Eight quantum particles joined as a 5-clique with a tail of three: bounds from springs

Eight distinguishable particles of mass 1 move in the three-dimensional continuum at zero total momentum. They are bonded along 12, 13, 14, 15, 23, 24, 25, 34, 35, 45, 56, 67, 78, and H = Σpᵢ²/2mᵢ + Σ_bonds v(r), with ħ = 1. Bound the ground-state energy E for v = ln r and v = r⁴.

Bounds are rounded outwards (lower ones down, upper ones up), and the constants in their formulas in the safe direction. Percentages come from the printed numbers.

If the kinetic energy is at least Σap², with each p conjugate to its bond, then E is at least the sum of the lowest levels e(a) of ap² + v. The naive split divides each particle's 1/2m equally among its bonds. Any springs kr²/2 on the bonds give a split that wastes nothing: if their ground state has ⟨r²⟩ = (3/2)D on a bond, then a = kD²/2 and p = Σₗ⟨rₗ·r⟩pₗ/⟨r²⟩ (optimized Hall–Post). In the tables D, a and e are rounded down in turn, and sums count each bond of a row. For k = 1 the normal modes' z = ω² solve (z − 5)³(z⁴ − 11z³ + 36z² − 38z + 8) = 0, and are 0.277, 1.51, 3.16, 5, 5, 5, 6.05, so Σω = ΣD ≈ 12.70.
bonds | naive a | D | a
12, 13, 14, 23, 24, 34 | 1/8 + 1/8 = 1/4 | 0.894427 | 0.399999
15, 25, 35, 45 | 1/8 + 1/10 = 9/40 | 0.872995 | 0.381060
56 | 1/10 + 1/4 = 7/20 | 1.199257 | 0.719108
67 | 1/4 + 1/4 = 1/2 | 1.286006 | 0.826905
78 | 1/4 + 1/2 = 3/4 | 1.357168 | 0.920952

For v = ln r, scaling gives e(a) ≥ 1.04433 + (ln a)/2. The best springs obey k ∝ 1/D, solved by iteration (0.08 s) and rounded.
bond | naive e | e at k = 1 | tuned k | D | a | e
12 (×6) | 0.3511 | 0.58618 | 0.98 | 0.90166 | 0.39836 | 0.58413
15 (×4) | 0.2985 | 0.56193 | 1 | 0.88311 | 0.38994 | 0.57344
56 | 0.5194 | 0.87945 | 0.56 | 1.56980 | 0.68999 | 0.85879
67 | 0.6977 | 0.94929 | 0.48 | 1.84825 | 0.81984 | 0.94500
78 | 0.9004 | 1.00315 | 0.43 | 2.06272 | 0.91478 | 0.99979
Summing over bonds gives E ≥ 5.4181 (naive), 8.59669 (k = 1) and 8.60212 (tuned k). Parabolas α + 0.569 kr²/2 that touch v lie above it, so envelope theory gives Σα + (3/2)Σω ≤ −1.6953 + 17.2313 × √0.569, and E ≤ 11.3027. A Gaussian with variances sD has ⟨H⟩ ≤ 4.3079/s + 6.5 ln s + 5.0782, so E ≤ 8.9045 at s = 0.663. Write it as exp(−ρ²/4s). Any function of this hyperradius ρ sees at most −0.82056∇² + 13 ln ρ − 14.396 in 21 dimensions, the operator that reproduces those terms, so E ≤ 8.8537.
Thus 8.60212 ≤ E ≤ 8.8537. Relative to ⟨T⟩ = 6.5, the three splits fall short by 53%, 4.0% and 3.9%, and the envelope misses by 38%. Tuning the springs closes 2% of the gap left at k = 1.

For v = r⁴, scaling gives e(a) ≥ 3.79967 a^(2/3). The best springs obey k ∝ D, solved by iteration (0.07 s) and rounded.
bond | naive e | e at k = 1 | tuned k | D | a | e
12 (×6) | 1.507 | 2.06277 | 0.76 | 1.028688 | 0.402115 | 2.07004
15 (×4) | 1.405 | 1.99713 | 0.74 | 1.006460 | 0.374795 | 1.97518
56 | 1.887 | 3.04982 | 0.93 | 1.255149 | 0.732560 | 3.08774
67 | 2.393 | 3.34746 | 0.96 | 1.313531 | 0.828174 | 3.35089
78 | 3.136 | 3.59669 | 1 | 1.358714 | 0.923051 | 3.60216
Summing over bonds gives E ≥ 22.078 (naive), 30.35911 (k = 1) and 30.36175 (tuned k). Parabolas α + 4.05 kr²/2 that touch v lie below it, so envelope theory gives Σα + (3/2)Σω ≥ −8.655 + 17.185 × √4.05, and E ≥ 25.929. A Gaussian with variances sD has ⟨H⟩ ≤ 4.2964/s + 233.22 s², so E ≤ 30.745 at s = 0.21. Functions of its hyperradius see at most −0.81837∇² + 0.48286 ρ⁴ in 21 dimensions, so E ≤ 30.656.
Thus 30.36175 ≤ E ≤ 30.656. Relative to the best upper bound, the three splits fall short by 28%, 0.97% and 0.96%, and the envelope misses by 15%. Tuning the springs closes under 1% of the gap left at k = 1.